Eight strictly correlated electrons in a Gaussian dot

In the continuous plane, eight electrons have a density ρ ∝ exp(−r²). Pairs at distance d repel with w = 1/d. V is the least mean repulsion of any plan, a joint distribution of the 8 positions with density ρ.

Bounds on V and on integrals are rounded outwards (lower ones down, upper ones up), and percentages come from the printed numbers unless stated otherwise. The tangent's constant term is rounded down.

For a closed-form bound, project each position stereographically to a unit vector X in three dimensions, with r = 0.73 on the equator. Then 1/d = cc′/|X − X′| for c² = 1.46/(0.5329 + r²). By its tangent in |X − X′|² near 1.5², 1/|X − X′| is at least 0.7037 + 0.2963 X·X′. The pair sums are squares of Σc and ΣcX less self-terms, and a mean square is at least the squared mean. With ∫ρc ≥ 8.813, ∫ρc² ≤ 10.39 and |∫ρcX| ≥ 0.62, this gives V ≥ ½[0.7037(8.813² − 10.39) + 0.2963(0.62² − 10.39)] ≥ 22.1.

Upper bounds. The mean number N(r) within r is 1, 2, … at r = 0.365, 0.536, 0.686, 0.833, 0.990, 1.18, 1.44. Cut ρ into 1600 thin annuli of equal weight, deal them into 200 equally likely configurations, optimize each one's angles and rotate it at random. Placing electrons at N(r) = t, 1 + t, 2 + t, … for 0 < t < 1 gives V ≤ 23.947, the zigzag t, 2 − t, 2 + t, 4 − t, 4 + t, … gives 23.823, and annealing the deal gives 23.791 (5 s).

Lower bounds. Suppose w ≥ g = u(r) + u(r′) + Σ_{l≤L} K_l(r, r′) cos lθ at all radii and mutual angles θ, where each kernel K_l is positive semidefinite. Summed over all pairs and self-pairs, its term is a sum of squared multipole moments, which average at least those of ρ (zero for l > 0). So V ≥ 7∫ρu + ½∬ρρK₀ − ½Σ∫ρK_l(r, r). A semidefinite program finds g in 18 radial splines, and interval arithmetic checks it everywhere, lowering it slightly where needed. Gaps to the best plan are relative to its repulsion:
L | unknowns | V ≥ | gap | time | g at r = r′ = 0.83
0 | 171 | 18.027 | 24% | 5 s | 0.602
1 | 342 | 22.266 | 6.4% | 6 s | 0.843 + 0.329 cos θ
2 | 513 | 23.427 | 1.5% | 7 s | 0.977 + 0.513 cos θ + 0.139 cos 2θ
3 | 684 | 23.727 | 0.27% | 7 s | 1.052 + 0.624 cos θ + 0.218 cos 2θ + 0.057 cos 3θ
4 | 855 | 23.754 | 0.16% | 12 s | 1.084 + 0.670 cos θ + 0.254 cos 2θ + 0.082 cos 3θ + 0.016 cos 4θ
6 | 1197 | 23.755 | 0.15% | 15 s | 1.083 + 0.670 cos θ + 0.254 cos 2θ + 0.082 cos 3θ + 0.016 cos 4θ
Terms of g under 0.0005 in size are left out.

So 23.755 ≤ V ≤ 23.791. What follows is uncertified. In the best plan, multipole fluctuations account for 8% of the unrounded gap (l = 0), 16% (l = 1), 9% (l = 2) and 4% (l = 3). The rest is any other l, w − g on the plan's pairs, and discretization.

The bound's derivative approximates the Kantorovich potential v = δV/δρ; a trap −v would balance the repulsion. The last three columns are averages over the best plan, for an electron at r and for the count within r:
r | N(r) | ρ | v − v(1.9) | r² × outward force | distance to nearest neighbour | count's variance
0.16 | 0.20 | 2.5 | 5.59 | 0.04 | 0.70 | 0.16
0.28 | 0.60 | 2.4 | 5.35 | 0.19 | 0.69 | 0.24
0.43 | 1.35 | 2.1 | 4.90 | 0.66 | 0.69 | 0.23
0.55 | 2.09 | 1.9 | 4.44 | 1.23 | 0.71 | 0.48
0.67 | 2.89 | 1.6 | 3.94 | 1.92 | 0.71 | 0.14
0.78 | 3.65 | 1.4 | 3.46 | 2.62 | 0.76 | 0.38
0.89 | 4.38 | 1.2 | 2.98 | 3.42 | 0.79 | 0.51
1 | 5.06 | 0.94 | 2.53 | 4.09 | 0.80 | 0.89
1.2 | 6.10 | 0.60 | 1.78 | 4.99 | 0.90 | 0.09
1.3 | 6.52 | 0.47 | 1.45 | 5.32 | 0.94 | 0.29
1.6 | 7.38 | 0.20 | 0.623 | 6.05 | 1.2 | 0.51
1.9 | 7.78 | 0.069 | 0 | 6.47 | 1.4 | 0.18

How closely the rounded series for g follow w at r = r′ = 0.83 (rounded and not yet lowered, they can slightly exceed it):
θ | w | L = 1 | L = 2 | L = 4 | L = 6
15° | 4.615 | 1.161 | 1.593 | 2.017 | 2.016
30° | 2.328 | 1.128 | 1.491 | 1.783 | 1.782
45° | 1.574 | 1.076 | 1.340 | 1.484 | 1.483
60° | 1.205 | 1.008 | 1.164 | 1.202 | 1.201
75° | 0.990 | 0.928 | 0.989 | 0.987 | 0.986
90° | 0.852 | 0.843 | 0.838 | 0.846 | 0.845
105° | 0.759 | 0.758 | 0.724 | 0.757 | 0.756
120° | 0.696 | 0.679 | 0.651 | 0.696 | 0.695
150° | 0.624 | 0.558 | 0.602 | 0.623 | 0.622
180° | 0.602 | 0.514 | 0.603 | 0.602 | 0.601

Each program's dual is a relaxed pair distribution. In any plan 8 + 2⟨Σ_{i<j} cos lθ⟩ is a mean square, but these distributions need to keep it nonnegative only for l ≤ L:
l | L = 1 | L = 2 | L = 4 | L = 6 | plan
1 | 0.5 | 0.05 | 0.1 | 0.1 | 0.1
2 | −42 | 2.0 | 1.2 | 1.2 | 1.1
3 | 28 | −30 | 4 | 4 | 3
4 | 46 | 34 | 0.9 | 0.6 | 0.8
5 | −20 | 4 | 12 | 13 | 12
6 | −14 | 27 | 21 | 23 | 15

Some of the plan's configurations, as radii and angles from the outermost, with their repulsion before rounding:
1.8 at 0°, 1.7 at 95°, 0.89 at 200°, 0.88 at 266°, 0.69 at 133°, 0.66 at 333°, 0.61 at 52°, 0.11 at 226°: repulsion 23.2
1.6 at 0°, 1.5 at 81°, 0.97 at 251°, 0.94 at 184°, 0.71 at 316°, 0.63 at 122°, 0.51 at 36°, 0.20 at 227°: repulsion 23.8
1.5 at 0°, 1.3 at 76°, 1.1 at 247°, 1.0 at 179°, 0.72 at 310°, 0.61 at 120°, 0.45 at 30°, 0.25 at 224°: repulsion 24.1
1.6 at 0°, 1.2 at 75°, 1.2 at 237°, 0.97 at 170°, 0.80 at 303°, 0.49 at 114°, 0.46 at 17°, 0.30 at 232°: repulsion 24.0
1.4 at 0°, 1.3 at 118°, 1.1 at 289°, 1.1 at 188°, 0.77 at 58°, 0.54 at 240°, 0.38 at 341°, 0.35 at 136°: repulsion 24.2